A trapped particle with a non-parabolic dispersion

(a) A particle on the line has the energy K + 4x², with ħ = 1 and K = 4p⁴ + 2p³ + 16p, where p is its momentum. Enclose its lowest level, written 4E₀.
(b) As in (a), with K = 16p⁴ + 2p³ + 16p.

Bounds are rounded outwards (lower ones down, upper ones up). Gaps and percentages come from the rounded numbers as printed.

(a) In momentum space the trap acts as the kinetic energy and K as the potential. Renaming p as x and dividing by 4 gives H = −d²/dx² + V. Here V = x⁴ + x³/2 + 4x.

For real W(x), integrating ‖ψ′ + Wψ‖² by parts gives H = A†A + U, with A = d/dx + W and U = V + W′ − W². As A†A ≥ 0, E₀ ≥ inf U, and a number lies under U if the difference can be written with no negative term.

With W = ax², U = (1 − a²)x⁴ + x³/2 + (2a + 4)x, and inf U is largest near a = −0.544. For W = −x²/2,
  W′ = −x and W² = x⁴/4
  U = 3x⁴/4 + x³/2 + 3x
  U + 47/16 = 3x⁴/4 + x³/2 + 3x + 47/16 = (3/4)(x² + x/3 − 1)² + (7/5)(x + 5/4)² + x²/60 ≥ 0
so E₀ ≥ −47/16 > −2.938.

With W = bx² + a, U = (1 − b²)x⁴ + x³/2 − 2abx² + (2b + 4)x − a², and inf U is largest near a = 0.882 and b = −0.976. For W = 13/15 − 29x²/30,
  W′ = −29x/15 and W² = 841x⁴/900 − 377x²/225 + 169/225
  U = 59x⁴/900 + x³/2 + 377x²/225 + 31x/15 − 169/225
  U + 8/5 = (x + 1)²[(59/900)(x + 166/59)² + 292/885] + 7x²/300 ≥ 0
so E₀ ≥ −8/5 = −1.6.

Upper bound. The mean energy of any trial state is at least E₀. Take ψ = φ = e^(−9(x + 11/12)²/8), so that ψ′/φ = −9x/4 − 33/16. Averaging over the normalized φ², x is Gaussian with mean −11/12 and variance 2/9, so ⟨x⟩ = −11/12, ⟨x²⟩ = 17/16, ⟨x³⟩ = −2387/1728 and ⟨x⁴⟩ = 40945/20736. Then
  kinetic = ⟨81x²/16 + 297x/32 + 1089/256⟩ = 1377/256 − 1089/128 + 1089/256 = 9/8
  potential = ⟨x⁴ + x³/2 + 4x⟩ = 40945/20736 − 2387/3456 − 11/3 = −49409/20736
and E₀ ≤ 9/8 − 49409/20736 < −1.257.

So −1.600 ≤ E₀ ≤ −1.257, a gap of 15% of the zero-point energy (2.30). Numerically (uncertified) E₀ ≈ −1.3071. On the same scale the lower bounds −2.938 and −1.600 miss it by 71% and 13%, and the upper by 2.2%.

(b) Here V = 4x⁴ + x³/2 + 4x.

With W = ax², U = (4 − a²)x⁴ + x³/2 + (2a + 4)x, and inf U is largest near a = −1.84. For W = −5x²/3,
  W′ = −10x/3 and W² = 25x⁴/9
  U = 11x⁴/9 + x³/2 + 2x/3
  U + 284/729 = 11x⁴/9 + x³/2 + 2x/3 + 284/729 = (x + 2/3)²[(11/9)(x − 61/132)² + 325/528] + 7x²/81 ≥ 0
so E₀ ≥ −284/729 > −0.390.

With W = kx² + bx + a, U = (4 − k²)x⁴ + (1/2 − 2bk)x³ − (2ak + b²)x² + (−2ab + 2k + 4)x + b − a², and inf U is largest near a = 0.839, b = 1.24 and k = −1.19. For W = −7x²/6 + 7x/6 + 5/6,
  W′ = 7/6 − 7x/3 and W² = 49x⁴/36 − 49x³/18 − 7x²/12 + 35x/18 + 25/36
  U = 95x⁴/36 + 29x³/9 + 7x²/12 − 5x/18 + 17/36
  U − 7/16 = (95/36)(x² + 58x/95 − 1/10)² + (8/135)(x + 3/8)² + 35x²/513 ≥ 0
so E₀ ≥ 7/16 > 0.437.

Upper bound. Take ψ = φ = e^(−4(x + 1/3)²/3), so that ψ′/φ = −8x/3 − 8/9. Averaging over the normalized φ², x is Gaussian with mean −1/3 and variance 3/16, so ⟨x⟩ = −1/3, ⟨x²⟩ = 43/144, ⟨x³⟩ = −97/432 and ⟨x⁴⟩ = 5035/20736. Then
  kinetic = ⟨64x²/9 + 128x/27 + 64/81⟩ = 172/81 − 128/81 + 64/81 = 4/3
  potential = ⟨4x⁴ + x³/2 + 4x⟩ = 5035/5184 − 97/864 − 4/3 = −2459/5184
and E₀ ≤ 4/3 − 2459/5184 = 4453/5184 < 0.859.

A more flexible state does better. Take ψ = (1 + x/2)φ with φ = e^(−9(x + 2/3)²/8), so that ψ′/φ = −9x²/8 − 3x − 1. Averaging over the normalized φ², x is Gaussian with mean −2/3 and variance 2/9, so ⟨x⟩ = −2/3, ⟨x²⟩ = 2/3, ⟨x³⟩ = −20/27, ⟨x⁴⟩ = 76/81, ⟨x⁵⟩ = −104/81 and ⟨x⁶⟩ = 1384/729. Then
  norm = ⟨x²/4 + x + 1⟩ = 1/6 − 2/3 + 1 = 1/2
  kinetic = ⟨81x⁴/64 + 27x³/4 + 45x²/4 + 6x + 1⟩ = 19/16 − 5 + 15/2 − 4 + 1 = 11/16
  potential = ⟨x⁶ + 33x⁵/8 + 9x⁴/2 + 3x³/2 + 4x² + 4x⟩ = 1384/729 − 143/27 + 38/9 − 10/9 + 8/3 − 8/3 = −209/729
and E₀ ≤ (11/16 − 209/729)/(1/2) = 4675/5832 < 0.802.

So 0.437 ≤ E₀ ≤ 0.802, a gap of 13% of the zero-point energy (2.78). Numerically (uncertified) E₀ ≈ 0.7591. On the same scale the lower bounds −0.390 and 0.437 miss it by 41% and 12%, and the upper bounds 0.859 and 0.802 by 3.6% and 1.5%.